Three bosons in a row of four wells, in one dimension

Three bosons (ħ = m = 1) move in the continuum on the whole line, in the potential v(x) = −6/cosh²((x + 3.75)/0.75) − 6/cosh²((x + 1.25)/0.75) − 6/cosh²((x − 1.25)/0.75) − 7/cosh²((x − 3.75)/0.75). They have the Rydberg-dressed repulsion w(r) = 2/[1 + (r/2)⁶]. E is the lowest level, and E′ the second level.

Bounds, including those on v and orbital energies, are rounded outwards (lower ones down, upper ones up). Gaps come from the printed numbers.

Cutting the line at ±8 with Neumann conditions can only lower E, and v ≥ −0.001 outside. With one, two or three particles out there, their repulsion dropped and the rest bounded as below, the energy is at least −9.191 − 0.001 = −9.192, −4.967 − 2 × 0.001 = −4.969 or −3 × 0.001 = −0.003. So a lower bound for |x| < 8 holds on the whole line, up to −9.192.

Inside the cuts, orbitals 1 to 4 have energies of at least −4.967, −4.261, −4.190, −4.121. Dropping w gives E ≥ −3 × 4.967 = −14.901.

A preliminary trial state gives E ≤ −12.85. Bazley's inequality w ≥ P[P(w + c)⁻¹P]⁻¹P − c holds for any projection P and shift c > 0. If P keeps the orbital products with energy under the cutoff −12.85 + 3c, all others stay at or above −12.85, and a finite matrix gives the bound. Projected singly, the pairs in the orbitals (1,1,1), even or odd under exchange, would trade means for harmonic means:
pair | number | ⟨w⟩ | 1/⟨1/(w + 0.05)⟩ − 0.05
(1,1) even | 3 | 1.981 | 1.954
First order is about −14.901 + 3 × 1.981 ≈ −8.958. The cutoff −12.7 keeps twelve states and gives −13.067. The best trial state's main configurations in the first eight orbitals have these uncertified weights.
orbitals | energy | in that matrix's lowest state | in the best trial state
(1,2,4) | −4.967 − 4.261 − 4.121 = −13.349 | 0.4808 | 0.4752
(1,2,3) | −4.967 − 4.261 − 4.190 = −13.418 | 0.1627 | 0.1831
(1,2,2) | −4.967 − 2 × 4.261 = −13.489 | 0.2003 | 0.1769
(1,3,4) | −4.967 − 4.190 − 4.121 = −13.278 | 0.0533 | 0.0586
(1,3,3) | −4.967 − 2 × 4.190 = −13.347 | 0.0616 | 0.0401
(1,4,4) | −4.967 − 2 × 4.121 = −13.209 | 0.0357 | 0.0355
(1,1,4) | −2 × 4.967 − 4.121 = −14.055 | 0.0027 | 0.0041
all others | – | 0.0029 | 0.0265

Rayleigh–Ritz with walls at ±8 gives upper bounds, and gaps are relative to w's effect, 2.05.
c | cutoff | Neumann states | lower | upper | gap | time
0.05 | −12.7 | 12 | −13.07 | −12.78 | 14% | 60 ms
0.7 | −10.75 | 29 | −12.908 | −12.823 | 4.1% | 50 ms
1.5 | −8.35 | 88 | −12.8593 | −12.8505 | 0.43% | 80 ms
3 | −3.85 | 367 | −12.85413 | −12.85331 | 0.040% | 0.21 s
5 | 2.15 | 1178 | −12.85365 | −12.85348 | 0.0083% | 1.2 s
At the fixed cutoff −3.85, c = 0.15 gives −12.85750, c = 1.5 gives −12.85465, c = 3 gives −12.85413 and c = 3.3 gives only the omitted states' −3.85 − 3 × 3.3 = −13.75. Altogether −12.85365 ≤ E ≤ −12.85348.

The same method encloses the other states.
state | bound without w (inside the cuts) | main orbitals and weight | lower | upper | minus E
second level | −14.195 | (1,3,3), 41% | −12.72759 | −12.72741 | [0.12589, 0.12624]
third level | −14.124 | (1,2,2), 36% | −12.29232 | −12.29202 | [0.56116, 0.56163]

Other repulsions give:
w | E | E′ − E
0.2/[1 + (r/2)⁶] | [−14.30520, −14.30518] | [0.33291, 0.33294]
0.5/[1 + (r/2)⁶] | [−13.66818, −13.66815] | [0.10248, 0.10255]
1/[1 + (r/2)⁶] | [−13.17413, −13.17404] | [0.06533, 0.06563]
3/[1 + (r/2)⁶] | [−12.6332, −12.6316] | [0.1460, 0.1493]